A moment hierarchy for spins 2 on an icosidodecahedron with capped pentagons

All 42 sites have spin s = 2. H = Σ J Sᵢ·Sⱼ over 120 bonds:
J = 1 on the path 1–2–…–42, 1–3, 1–9, 1–23, 1–24, 2–4, 2–5, 2–8, 2–9, 3–16, 3–17, 3–23, 4–6, 4–15, 4–16, 5–7, 5–8, 6–13, 6–14, 6–15, 7–11, 7–12, 7–13, 8–10, 8–11, 9–24, 9–25, 10–25, 10–26, 11–26, 11–27, 12–27, 12–28, 13–28, 13–29, 14–19, 14–29, 15–18, 15–19, 16–18, 17–21, 17–22, 17–23, 18–20, 18–21, 19–29, 19–31, 20–31, 20–32, 21–32, 21–39, 22–38, 22–39, 23–38, 24–37, 24–38, 25–36, 25–37, 26–35, 26–36, 27–34, 27–35, 28–30, 28–34, 29–31, 30–33, 30–34, 31–33, 32–39, 32–40, 33–40, 33–42, 34–42, 35–42, 36–41, 36–42, 37–41, 38–41, 39–41, 40–42
It has 2.3×10²⁹ states and 120 site symmetries. Enclose its ground-state energy E₀.

Bounds are rounded outwards (lower ones down, upper ones up). Gaps and percentages come from the printed bounds.

Luttinger–Tisza. As a matrix, J + diag(μ) ⪰ 0 for μ = 2.19 on {1,5,10,12,14,16,20,22,30,35,37,40} and 2.66 on {2,3,4,6,7,8,9,11,13,15,17,18,19,21,23…29,31,32,33,34,36,38,39,41,42}. Then H + ½Σ μSᵢ² is a sum of squares, and E₀ ≥ −½Σ μ s(s+1) = −½(12×2.19×6 + 30×2.66×6) ≥ −318.24. With s² instead, unentangled states have ⟨H⟩ ≥ −212.16.

Or split H into solvable pieces and their symmetry images, and add up the minima. S(A) sums the spins on the sites A:
  0.25 S(1,2,3)² ≥ 0 [60 images]
  0.25 S(2,3,4)² ≥ 0 [20 images]
Pairs in several pieces get their full J: 2×0.5 = 1 on 1–2, 2–3 (and pairs equivalent by symmetry). Subtract the squares' s(s+1) terms, 60×6 = 360. So E₀ ≥ −360.

Matrix-product states of spin 0 keeping 10, 30, 100 and 300 multiplets (520 s) certify E₀ ≤ −210.91, −219.91, −227.92 and −232.14. From below, minimize ⟨H⟩ over moments that obey ⟨O†O⟩ ≥ 0 for O in a growing span of operators, and two commutator conditions that any ground state meets. Quadratics are Sᵢ·Sⱼ, Sᵢ×Sⱼ and the symmetric traceless tensors SᵢᵃSⱼᵇ (also with i = j). Gaps are relative to the best trial energy, −232.14:
  the identity and the 42 spins, which is Luttinger–Tisza with the best μ (16 moments, <0.1 s): E₀ ≥ −317.12, gap 37%
  + quadratics on the 120 bonds (288 moments, 0.5 s): E₀ ≥ −258.31, gap 11%
  + quadratics on 330 pairs within distance 2 (1379 moments, 7 s): E₀ ≥ −254.65, gap 9.7%
  + ⟨[H, Sᵢ·Sⱼ×Sₖ]⟩ = 0 on connected sites (1379 moments, 5 s): no gain at this precision
  + ⟨[O†, [H, O]]⟩ ≥ 0 on bonds (1379 moments, 7 s): no gain at this precision
So −6.064 ≤ E₀/42 ≤ −5.527. Entanglement gains at least −212.16 + 232.14 = 19.98, and the enclosure's width, 22.51, is 113% of that.

The quadratics gain 62.47 in reaching −254.65. That bound falls to −270.68 (26% of the gain lost) without Sᵢ·Sⱼ, falls to −314.89 (96% of the gain lost) without Sᵢ×Sⱼ and barely changes without the tensors.

Uncertified mean ⟨Sᵢ·Sⱼ⟩ in the last relaxation (trial state in brackets), for 546 of the 861 pairs:
  distance 1: −2.20 (−1.93) on 60 pairs like 1–2, −2.04 (−1.94) on 60 pairs like 2–3
  distance 2: 2.33 (2.07) on 60 pairs like 1–4, −0.61 (−0.71) on 30 pairs like 1–5, 1.68 (1.31) on 60 pairs like 2–6, 0.02 (0.02) on 60 pairs like 2–11
  distance 3: −0.71 (−0.51) on 120 pairs like 1–6
  distance 4: −0.47 (−0.27) on 30 pairs like 1–12
  distance 5: −1.44 (−0.74) on 60 pairs like 1–28
  distance 6: 3.29 (1.68) on 6 pairs like 1–30
The pieces' gap of 55% arises as the trial state's unrounded correlations give 0.25 S(1,2,3)² ≈ 1.6 against 0 and 0.25 S(2,3,4)² ≈ 1.6 against 0.

With ⟨H⟩ at most the trial energy, quadratics and commutators certify that in any ground state ⟨Sᵢ·Sⱼ⟩, averaged over the 60 pairs like 1–2, is in [−2.76, −1.38], out of [−6, 4]. Likewise S(S+1) ≤ 263.3, so the total spin is at most 15.